Weighted cluster bounds for the extended Hubbard model of poly(2,5-furylene ketone)

An infinite chain of C5H2O2 units is modelled by one π orbital on each of the sites A, B, C, D, F (carbon); E (two-coordinate oxygen); G (carbonyl oxygen). Each cell's bonds, with the far end's cell offset in brackets, are of five types:
  α: A–B, C–D, with t = 2.6
  β: F–G, with t = 2.6
  γ: B–C, with t = 2.2
  δ: D–F, F–A(1), with t = 2.2
  ζ: A–E, D–E, with t = 1.8
Coordination numbers are 3 for A, D and F, 2 for B, C and E, and 1 for G.

  H = Σ_bonds [−t T_ij + V q_i q_j] + Σ_sites [(U/2) q_i² + ε q_i],

with T_ij = Σ_σ (c†_iσ c_jσ + h.c.) and q_i = n_i − Z_i. Here V = 5 and U = 11; ε = 0, Z = 1 on A, B, C, D and F; ε = −2, Z = 2 on E; ε = −2.4, Z = 1 on G. Energies are in eV. There is n = 1 electron per site (the neutral chain has 8 per cell, so it is doped), and e is the ground-state energy per site. How well do clusters of 2 to 7 sites bound e from below?

Bounds are rounded outwards (lower ones down, upper ones up), and levels are rounded down unless marked “about”. Unless stated otherwise, gaps and percentages come from the printed numbers.

Single bonds. Sharing each site's terms equally among its bonds writes H − μ Σ q_i, with μ = −4, as a sum of two-site operators h.
  α, 2 per cell (1 = A, 2 = B): h = −2.6 T_12 + 5 q_1 q_2 + (11/6) q_1² + 2.75 q_2² + (4/3) q_1 + 2 q_2. With N = 0 to 4 electrons the lowest levels are 6.25, −1.9781, −5.4586, 1.2404 and 155/12.
  β, 1 per cell (1 = F, 2 = G): h = −2.6 T_12 + 5 q_1 q_2 + (11/6) q_1² + 5.5 q_2² + (4/3) q_1 + 1.6 q_2. The levels are 9.4, 2.2 − 0.1√965 ≥ −0.9065, −4.1669, 1.8733 and 229/15.
  γ, 1 per cell (1 = B, 2 = C): h = −2.2 T_12 + 5 q_1 q_2 + 2.75(q_1² + q_2²) + 2(q_1 + q_2). The levels are 6.5, −1.45, −4.1571, 2.55 and 14.5.
  δ, 2 per cell (1 = D, 2 = F): h = −2.2 T_12 + 5 q_1 q_2 + (11/6)(q_1² + q_2²) + (4/3)(q_1 + q_2). The levels are 6, −1.7, −2/3 − (2/15)√1114 ≥ −5.1169, 29/30 and 34/3.
  ζ, 2 per cell (1 = A, 2 = E): h = −1.8 T_12 + 5 q_1 q_2 + (11/6) q_1² + 2.75 q_2² + (4/3) q_1 + q_2. The levels are 19.5, 6.1235, −2.1706, −1.8422 and 19/6.
A cell has ⟨Σ q_i⟩ = −1, so e ≥ [2 × (−5.4586) − 4.1669 − 4.1571 + 2 × (−5.1169) + 2 × (−2.1706) + 4]/7 ≥ −4.2595.

Upper bounds come from trial states. Uncorrelated sites, filled at random so as to minimize just the on-site terms, have energy 13/14. A Hartree–Fock state (local spins up to 0.35, a net spin of 0.07 per site) gives e ≤ −1.0031. Matrix-product states of bond dimension 16, 40 and 100 give e ≤ −1.2159, −1.2305 and −1.2316, the last with Sᶻ = 1/2 per cell. A gap is the distance from a lower bound to −1.2316, relative to the energy 13/14 + 1.2316 ≈ 2.1602 gained over the uncorrelated sites.

Anderson's clusters. Averaging a ground state over the lattice's symmetries keeps its energy and gives equivalent terms equal means. The equivalent sites are A ~ D and B ~ C. So if a cluster operator h has the same total coefficient, for each type of term, as one cell of H − μ Σ q_i, then 7e + μ = ⟨h⟩, which is at least the lowest level λ of h over all sectors of particle number and Sᶻ. Each bound has its own best μ, and a cluster's means refer to a mixture of the lowest states of h with the right density. Several clusters (I, II, …) may share h, and then their λ add. In equal sharing, each of them counts once for every symmetric copy that it has per cell. The table gives the lower bound on e when each total is shared equally, and when the shares are optimized. Sites are named by position, so B1 is site B of cell 1.
row | sites | shape | bonds | largest sector | equal weights | optimized | gap | seconds
(a) | A0 B0 C0; D0 F0 G0; A0 B0 E0 | path; path; path | 1α 1γ; 1β 1δ; 1α 1ζ | 9 | −2.7267 | −2.4759 | 58% | 0.2
(b) | A0 B0 C0; D0 F0 G0; A0 D0 E0 | path; path; path | 1α 1γ; 1β 1δ; 2ζ | 9 | −2.8790 | −2.6239 | 64% | 0.2
(c) | C0 D0 E0 F0; D0 F0 G0 A1; A0 B0 C0 D0 | star; star; path | 1α 1δ 1ζ; 1β 2δ; 2α 1γ | 36 | −2.1728 | −1.7039 | 22% | 0.4
(d) | C0 D0 E0 F0 G0; A0 B0 C0 D0 E0; C0 D0 F0 G0 A1 | tree; 5-ring; tree | 1α 1β 1δ 1ζ; 2α 1γ 2ζ; 1α 1β 2δ | 100 | −2.0873 | −1.4935 | 12% | 1
(e) | B0 C0 D0 E0 F0; C0 D0 F0 G0 A1; A0 B0 C0 D0 E0 | tree; tree; 5-ring | 1α 1γ 1δ 1ζ; 1α 1β 2δ; 2α 1γ 2ζ | 100 | −1.9551 | −1.4931 | 12% | 1
(f) | B0 C0 D0 E0 F0 G0; A0 C0 D0 E0 F0 A1 | tree; tree | 1α 1β 1γ 1δ 1ζ; 1α 2δ 2ζ | 400 | −2.2782 | −1.6702 | 20% | 3
(g) | B0 C0 D0 E0 F0 G0; A0 D0 E0 F0 G0 A1 | tree; tree | 1α 1β 1γ 1δ 1ζ; 1β 2δ 2ζ | 400 | −2.1707 | −1.6262 | 18% | 2
(h) | A0 B0 C0 D0 E0 F0 G0; A0 B0 C0 D0 E0 F0 A1 | 5-ring, two dangling sites; 5-ring, two dangling sites | 2α 1β 1γ 1δ 2ζ; 2α 1γ 2δ 2ζ | 1225 | −1.7202 | −1.4909 | 12% | 5
With equal weights (f) and (g) each lose to some smaller cluster. Optimized, (c) with 4 sites beats every equal-weight row.

Number the sites as listed, from 1. Row (b) has bonds α 12, γ 23 in I, β 23, δ 12 in II and ζ 13 23 in III. Its optimized weights, at μ = −5.07, round to
  h on I = −5.2 T_12 − 2.2 T_23 + 3.17 q_1² + 10.16 q_2² + 0.84 q_3² + 10 q_1 q_2 + 5 q_2 q_3 + 2.4 q_1 + 8.34 q_2 + 1.8 q_3.
  h on II = −2.6 T_23 − 4.4 T_12 + 4.91 q_1² + 5.5 q_2² + 5.5 q_3² + 5 q_2 q_3 + 10 q_1 q_2 + 2.67 q_3 + 2.82 q_1 + 5.07 q_2.
  h on III = −3.6(T_13 + T_23)/2 + 2.92(q_1² + q_2²)/2 + 5.5 q_3² + 10(q_1 q_3 + q_2 q_3)/2 + 3.07 q_3 + 4.92(q_1 + q_2)/2.
With 0, 1, 2, … electrons the lowest levels are about 16.63, −3.41, −10.576, −10.591, −10.598, 6.65, 41.71 on I; 20.35, 1.46, −8.07, −9.448, −4.24, 13.54, 41.47 on II; 33.86, 9.99, −3.407, −3.407, −3.403, −1.04, 7.84 on III. The proved minima give e ≥ [−10.5985 − 9.4482 − 3.4074 + 5.07]/7 = −2.6263. A separate certificate, not shown, has less rounded coefficients, and its own minima over all particle numbers give −2.6239.

Row (c) has bonds α 12, δ 24, ζ 23 in I, β 23, δ 12 24 in II and α 12 34, γ 23 in III. In its certificate, at μ = −4.44, h is the sum over rows of the coefficient times the average of the operators.
operators | equal share | mean at equal shares (uncertified) | optimized coefficient, rounded
T_ij on α bonds, total −5.2:
  I: T_12 | 1/2 | 0.93 | −3.11
  III: T_12, T_34 | 1/2 | 1.29 | −2.09
T_ij on δ bonds, total −4.4:
  I: T_24 | 1/2 | 0.91 | −1.76
  II: T_12, T_24 | 1/2 | 0.57 | −2.64
q_i² on A and D, total 11:
  I: q_2² | 1/3 | 0.63 | 8.64
  II: q_1², q_4² | 1/3 | 0.07 | 1
  III: q_1², q_4² | 1/3 | 0.33 | 1.36
q_i² on B and C, total 11:
  I: q_1² | 1/2 | 0.39 | 2.32
  III: q_2², q_3² | 1/2 | 0.49 | 8.68
q_i² on F, total 5.5:
  I: q_4² | 2/3 | 0.66 | 1.53
  II: q_2² | 1/3 | 0.43 | 3.97
q_i q_j on α bonds, total 10:
  I: q_1 q_2 | 1/2 | −0.28 | 4.89
  III: q_1 q_2, q_3 q_4 | 1/2 | −0.27 | 5.11
q_i q_j on δ bonds, total 10:
  I: q_2 q_4 | 1/2 | −0.42 | 5.31
  II: q_1 q_2, q_2 q_4 | 1/2 | −0.05 | 4.69
q_i on A and D, total 8.88:
  I: q_2 | 1/3 | 0.38 | 5.96
  II: q_1, q_4 | 1/3 | −0.01 | 1.03
  III: q_1, q_4 | 1/3 | 0.02 | 1.89
q_i on B and C, total 8.88:
  I: q_1 | 1/2 | −0.35 | 1.7
  III: q_2, q_3 | 1/2 | −0.02 | 7.18
q_i on F, total 4.44:
  I: q_4 | 2/3 | −0.65 | 1.04
  II: q_2 | 1/3 | −0.08 | 3.4
The terms that leave no choice add −3.6 T_23 + 5.5 q_3² + 10 q_2 q_3 + 2.44 q_3 on I; −2.6 T_23 + 5.5 q_3² + 5 q_2 q_3 + 2.04 q_3 on II; −2.2 T_23 + 5 q_2 q_3 on III.
The levels are about 51.11, 16.55, −3.48, −6.932, −6.930, −6.929, −6.36, 5.19, 31.39 on I; 13.69, 1.34, −4.776, −4.61, −4.768, −4.766, −3.42, 8.19, 26.63 on II; 11.08, 0.44, −4.15, −4.667, −4.668, −2.83, 0.05, 11.45, 29.22 on III. The proved minima give e ≥ [−6.9320 − 4.7765 − 4.6679 + 4.44]/7 = −1.7052. A separate certificate with less rounded coefficients gives −1.7039. Equal weights let ⟨q_2⟩ in II exceed ⟨q_4⟩ in I by 0.57, and the optimum brings both to about −0.20.

Reweighting (c) gains 0.4689, or 50% of its gap at equal weights. By the unrounded bounds of separate runs, reweighting only q_i gives 42% of that gain, only q_i² gives 36%, only q_i q_j gives 14% and only T_ij gives 6%. Reweighting all but q_i gives 41%, all but q_i² gives 48%, all but q_i q_j gives over 99% and all but T_ij gives 97%.

The gap 0.4723 of (c) splits among the terms of H by the difference of their uncertified means:
term | coefficient per site | mean in the bound | in the best trial state | part of the gap
T_ij on α bonds | −26/35 | 1.2426 | 1.1225 | 0.089
T_ij on β bonds | −13/35 | 1.2876 | 1.3282 | −0.015
T_ij on γ bonds | −11/35 | 1.2771 | 1.1935 | 0.026
T_ij on δ bonds | −22/35 | 0.8432 | 0.7524 | 0.057
T_ij on ζ bonds | −18/35 | 0.9632 | 0.6272 | 0.173
q_i² on A and D | 11/7 | 0.4909 | 0.4070 | −0.132
q_i² on B and C | 11/7 | 0.4564 | 0.4200 | −0.057
q_i² on E | 11/14 | 0.3838 | 0.1879 | −0.154
q_i² on F | 11/14 | 0.4824 | 0.4117 | −0.056
q_i q_j on α bonds | 10/7 | −0.2880 | −0.1787 | 0.156
q_i q_j on γ bonds | 5/7 | −0.2614 | −0.1979 | 0.045
q_i q_j on δ bonds | 10/7 | −0.2426 | −0.1293 | 0.162
q_i q_j on ζ bonds | 10/7 | −0.2051 | −0.0443 | 0.230
q_i on E | −2/7 | −0.3639 | −0.1818 | −0.052
Three smaller terms, not listed, make up −0.0004.

Result: −1.4909 ≤ e ≤ −1.2316 eV, a gap of 12%. The lower bound comes from row (h), by a separate certificate that is not shown. The best mean-field energy found, −1.0031, is too high by 0.2285 to 0.4878.